Bound states of a tree with seven attractive vertices and one lead

The wires are AB, AD, BC, CE, CF, DG, GH, HI, HJ, IL, JK of length 1. A half-infinite lead starts at D. A continuous ψ has the energy ∫ψ′² + Σαψ(vertex)², with α = −1 at B and K; α = −1/2 at A, C, E, F and I; α = 0 at D and L; α = 1 at H; α = 2 at G and J. Count the levels λ = −κ² below the continuum, and bound them.

Bounds on λ and κ are rounded outwards (lower ones down, upper ones up), and for the supersolution κ coth κℓ is rounded down and κ/sinh κℓ up. Percentages and factors come from the printed bounds, and are rounded up.

For given vertex values, named after the vertices, the least energy is approached with ψ linear on the wires and nearly constant on the leads:

3A²/2 + B² + 5C²/2 + 2D² + E²/2 + F²/2 + 4G² + 4H² + 3I²/2 + 4J² + L² − 2AB − 2AD − 2BC − 2CE − 2CF − 2DG − 2GH − 2HI − 2HJ − 2IL − 2JK
= (1/2)(E − 2C)² + (1/2)(F − 2C)² − (3/2)(C + 2B/3)² + (5/3)(B − 3A/5)² + (9/10)(A − 10D/9)² + (8/9)(D − 9G/8)² + (23/8)(G − 8H/23)² + (L − I)² + (1/2)(I − 2H)² + (38/23)(H − 23J/38)² + (129/38)(J − 38K/129)² − (38/129)K².

With two negative squares, there are exactly two negative levels.

Cutting every wire at its midpoint lowers all levels, and forcing ψ = 0 at a vertex's neighbours raises the lowest. Either way, each attractive vertex is left at the centre of a star, whose κ solves one equation.

vertex | cut star | pinned star
A, I | κ[2 tanh(κ/2)] = 1/2, κ ≤ 0.723 | unbound: Σ1/ℓ = 2 ≥ 1/2
B | κ[2 tanh(κ/2)] = 1, κ ≤ 1.044 | unbound: Σ1/ℓ = 2 ≥ 1
C | κ[3 tanh(κ/2)] = 1/2, κ ≤ 0.586 | unbound: Σ1/ℓ = 3 ≥ 1/2
E, F | κ[tanh(κ/2)] = 1/2, κ ≤ 1.044 | unbound: Σ1/ℓ = 1 ≥ 1/2
K | κ[tanh(κ/2)] = 1, κ ≤ 1.544 | unbound: Σ1/ℓ = 1 ≥ 1

So λ₁ ≥ −2.39. No pinned star binds, though the network does.

For given vertex values, the least energy plus κ²∫ψ² is a quadratic form. Its matrix Q has the diagonal α + κ×(leads) + Σκ coth κℓ and the off-diagonals −κ/sinh κℓ. At κ = 0.82, (κ coth κℓ, κ/sinh κℓ) is (1.214, 0.897) for ℓ = 1. Rounded down and applied to (23, 41, 42, 7, 53, 53, 2, 2, 2, 4, 17, 2), Q gives

A: 1.928×23 − 0.897×(41 + 7) = 1.288
B: 1.428×41 − 0.897×(23 + 42) = 0.243
C: 3.142×42 − 0.897×(41 + 53 + 53) = 0.105
D: 3.248×7 − 0.897×(23 + 2) = 0.311
E: 0.714×53 − 0.897×42 = 0.168
F: 0.714×53 − 0.897×42 = 0.168
G: 4.428×2 − 0.897×(7 + 2) = 0.783
H: 4.642×2 − 0.897×(2 + 2 + 4) = 2.108
I: 1.928×2 − 0.897×(2 + 2) = 0.268
J: 4.428×4 − 0.897×(2 + 17) = 0.669
K: 0.214×17 − 0.897×4 = 0.05
L: 1.214×2 − 0.897×2 = 0.634

Such a positive vector with no negative row (a supersolution) makes Q positive semidefinite, so λ₁ ≥ −0.6724. In general Q has one negative pivot for each level below −κ². Take the pivots from A to L.

At κ = 0.813 they are 1.92, 1.00, 2.33, 2.58, 0.357, 0.0063, 2.50, 4.31, 1.74, 4.22, 0.020, 0.723, and at 0.812 the negative one is G's −0.099, so −0.6610 ≤ λ₁ ≤ −0.6593.
At κ = 0.783 they are 1.89, 0.961, 2.24, 2.47, 0.320, −0.124, 4.19, 4.39, 1.71, 4.19, 0.00096, 0.243, and at 0.782 the negative ones are F's −0.13 and L's −0.68, so −0.6131 ≤ λ₂ ≤ −0.6115.

Against those upper bounds, κ² of the deepest cut stars overstates the binding energies by at most a factor of 3.7 and 79%, and the supersolution, with κ set just above the numerical ground state's, overstates the first by at most 2.0%.

With R the inverse of the zero-energy form's matrix, changing one α by −1/Rᵥᵥ makes that form singular, and a level passes through zero.

vertex | α | Rᵥᵥ | the count becomes
A | −1/2 | 60/19 | 3 for α < −49/60 ≈ −0.817
B | −1 | 33/19 | 3 for α < −52/33 ≈ −1.58
C | −1/2 | 2/19 | 3 for α < −10
D | 0 | 63/38 | 3 for α < −38/63 ≈ −0.603
E | −1/2 | 46/19 | 3 for α < −21/23 ≈ −0.913
F | −1/2 | 46/19 | 3 for α < −21/23 ≈ −0.913
G | 2 | 8/19 | 3 for α < −3/8 ≈ −0.375
H | 1 | 23/38 | 3 for α < −15/23 ≈ −0.652
I | −1/2 | 84/19 | 3 for α < −61/84 ≈ −0.726
J | 2 | 0 | 2 for every α
K | −1 | −129/38 | 1 for α ≥ −91/129 ≈ −0.705
L | 0 | 103/19 | 3 for α < −19/103 ≈ −0.184